Glauber dynamics of the Ising ferromagnet in a field on the sawtooth chain

Every site of the sawtooth chain (each base site has 2 base bonds and 2 slanted bonds; each tip site has 2 slanted bonds) has a spin + or −. A configuration's weight has a factor 5/3 per base bond with equal spins, 3/2 per slanted bond with equal spins and 2 per +. At rate 1 each site is redrawn given the rest. Bound the generator's least nonzero decay rate Δ, for all large periodic systems whose length is a multiple of 6 cells.

All bounds and ranges are rounded outwards (lower limits down, upper ones up). The percentage width comes from the printed bounds.

Dobrushin's bound. A one-site difference between two coupled copies heals at rate 1. It spreads to a neighbour no faster than its influence, the total variation by which it changes that neighbour's law. So Δ ≥ 1 − Σ influence. Throughout, outside neighbours are treated as independent, even if shared or adjacent, which only adds cases. A site's law, as one neighbour (the partner) changes, with one row for each value of its odds:
other neighbours | odds +:− without the partner | P(+) if the partner is +, − | influence (decimals rounded up)
base site, base bond (largest only):
base +, slanted +− | 10:3 | 50/59, 2/3 | 32/177
base +, slanted −− | 40:27 | 200/281, 8/17 | 1152/4777
base −, slanted ++ | 27:10 | 9/11, 81/131 | 288/1441
base −, slanted +− | 6:5 | 2/3, 18/43 | 32/129
base −, slanted −− | 8:15 | 8/17, 8/33 | 128/561
base site, slanted bond (largest only):
base ++, slanted − | 100:27 | 50/59, 200/281 | 0.1358
base +−, slanted + | 3:1 | 9/11, 2/3 | 5/33
base +−, slanted − | 4:3 | 2/3, 8/17 | 10/51
base −−, slanted + | 27:25 | 81/131, 18/43 | 1125/5633
base −−, slanted − | 12:25 | 18/43, 8/33 | 250/1419
tip site, slanted bond:
slanted + | 3:1 | 9/11, 2/3 | 5/33
slanted − | 4:3 | 2/3, 8/17 | 10/51
With the largest influences rounded up, weighting base and tip sites 7:4 multiplies each term by the neighbour's weight over the site's, and 1 − max(2·32/129 + (8/7)·10/51, (7/2)·0.1998) gives Δ ≥ 0.279.

Pairs. Minus the generator is a sum H of projectors hₓ = 1 − (conditional average over site x), which commute unless adjacent, so H² ≥ H + Σ{h,h′} over bonds. Also {h,h′} ≥ −c(th + h′/t) for any t > 0, with c the two sites' maximal correlation given the rest. The largest distinct values:
bond | their odds without each other | joint weights | c²
base | 40:27, 40:27 | [[1600,648], [648,729]] | 746496²/(2248·1377·2248·1377) = 0.0582
base | 40:27, 6:5 | [[400,200], [162,225]] | 57600²/(600·387·562·425) = 12288/205411
base | 6:5, 6:5 | [[36,18], [18,25]] | 576²/(54·43·54·43) = 1024/16641
base | 6:5, 8:15 | [[16,18], [8,25]] | 256²/(34·33·24·43) = 4096/72369
slanted | 4:3, 4:3 | [[16,8], [8,9]] | 80²/(24·17·24·17) = 0.03845
slanted | 27:25, 3:1 | [[81,18], [50,25]] | 1125²/(99·75·131·43) = 0.03026
slanted | 27:25, 4:3 | [[324,162], [200,225]] | 40500²/(486·425·524·387) = 0.03916
slanted | 12:25, 4:3 | [[144,72], [200,225]] | 18000²/(216·425·344·297) = 0.03455
So c ≤ 32/129 on base bonds and 0.1979 on slanted bonds. Then weighting base and tip sites 7:4 multiplies each term by the neighbour's weight over the site's, and 1 − max(2·32/129 + (8/7)·0.1979, (7/2)·0.1979) gives Δ ≥ 0.277.

The coefficient of h may depend on the other sites, which h leaves alone. An exact check shows {h,h′} + ah + a′h′ ≥ 0 with these a, listed by the site's odds without its partner, for partner +, −:
base site, base bond: 15:2 → 0.13, 0.07; 40:27 → 0.33, 0.15; 27:10 → 0.24, 0.14; 10:3 → 0.24, 0.1; 6:5 → 0.32, 0.19; 8:15 → 0.33, 0.26
base site, slanted bond: 25:3 → 0.17, −0.06; 100:27 → 0.19, −0.03; 3:1 → 0.15, 0.02; 4:3 → 0.16, 0.06; 27:25 → 0.17, 0.06; 12:25 → 0.16, 0.04
tip site, slanted bond: 3:1 → 0.3, 0.18; 4:3 → 0.41, 0.3
Over its bonds, a site's a add up, for example, to 2·0.24 − 0.06 + 0.19 = 0.61 amid base ++, slanted +− (base); 0.07 + 0.24 + 2·0.15 = 0.61 amid base +−, slanted ++ (base); 0.1 + 0.32 + 0.02 + 0.16 = 0.6 amid base +−, slanted +− (base); 0.15 + 0.33 + 2·0.06 = 0.6 amid base +−, slanted −− (base); 2·0.14 + 2·0.17 = 0.62 amid base −−, slanted ++ (base); 2·0.19 + 0.06 + 0.16 = 0.6 amid base −−, slanted +− (base); 0.18 + 0.41 = 0.59 amid slanted +− (tip). The largest possible sum is 0.62, so Δ ≥ 0.38.

Clusters. A semidefinite program shares the products in H² among the bonds and the connected sets of k sites, so that each set's Σb{h,h′} + Σah is ≥ 0 for every boundary. Then Δ ≥ 1 − Σa, summed over the sets that contain a site.
k | shapes | boundary cases | Δ ≥ (each a constant) | Δ ≥ (each a depends on the neighbours) | unknowns in the latter | seconds
2 | 2 | 33 | 0.284 | 0.417 | 28 | 0.03
3 | 4 | 163 | 0.326 | 0.454 | 122 | 0.2
4 | 5 | 448 | 0.347 | 0.474 | 230 | 4
Without the positive products of non-neighbours, k = 4 gives 0.446.

Upper bound. Δ ≤ ⟨H²⟩/⟨H⟩ for any test function. Take Σεₓuₓ, with u = 1, −1 on +, − and ε of one sign, of size 2:1 on base and tip sites. With dₓ = hₓuₓ, the ratio is 1 + 2Σ_bonds Re(ε*ε′)⟨dd′⟩/Σ_sites |ε|²⟨d²⟩. Each average lies between its extremes over all boundary conditions of a surrounding patch:
patch | ⟨d²⟩ base | ⟨d²⟩ tip | ⟨dd′⟩ base | ⟨dd′⟩ slanted | Δ ≤
7 sites (0.02 s) | 0.471 to 0.61 | 0.677 to 0.716 | −0.113 to −0.074 | −0.102 to −0.076 | 0.620
10 sites (0.03 s) | 0.488 to 0.528 | 0.68 to 0.698 | −0.0939 to −0.0773 | −0.0874 to −0.0795 | 0.554
14 sites (0.05 s) | 0.493 to 0.502 | 0.683 to 0.687 | −0.0829 to −0.0796 | −0.0823 to −0.0806 | 0.525
20 sites (0.8 s) | 0.495 to 0.4959 | 0.6837 to 0.684 | −0.0805 to −0.0801 | −0.0811 to −0.0809 | 0.518
Per cell, the last is 1 + (−8·0.0801 − 8·0.0809)/(4·0.4959 + 0.684). So 0.474 ≤ Δ ≤ 0.518, a width of 8.5% of the upper bound.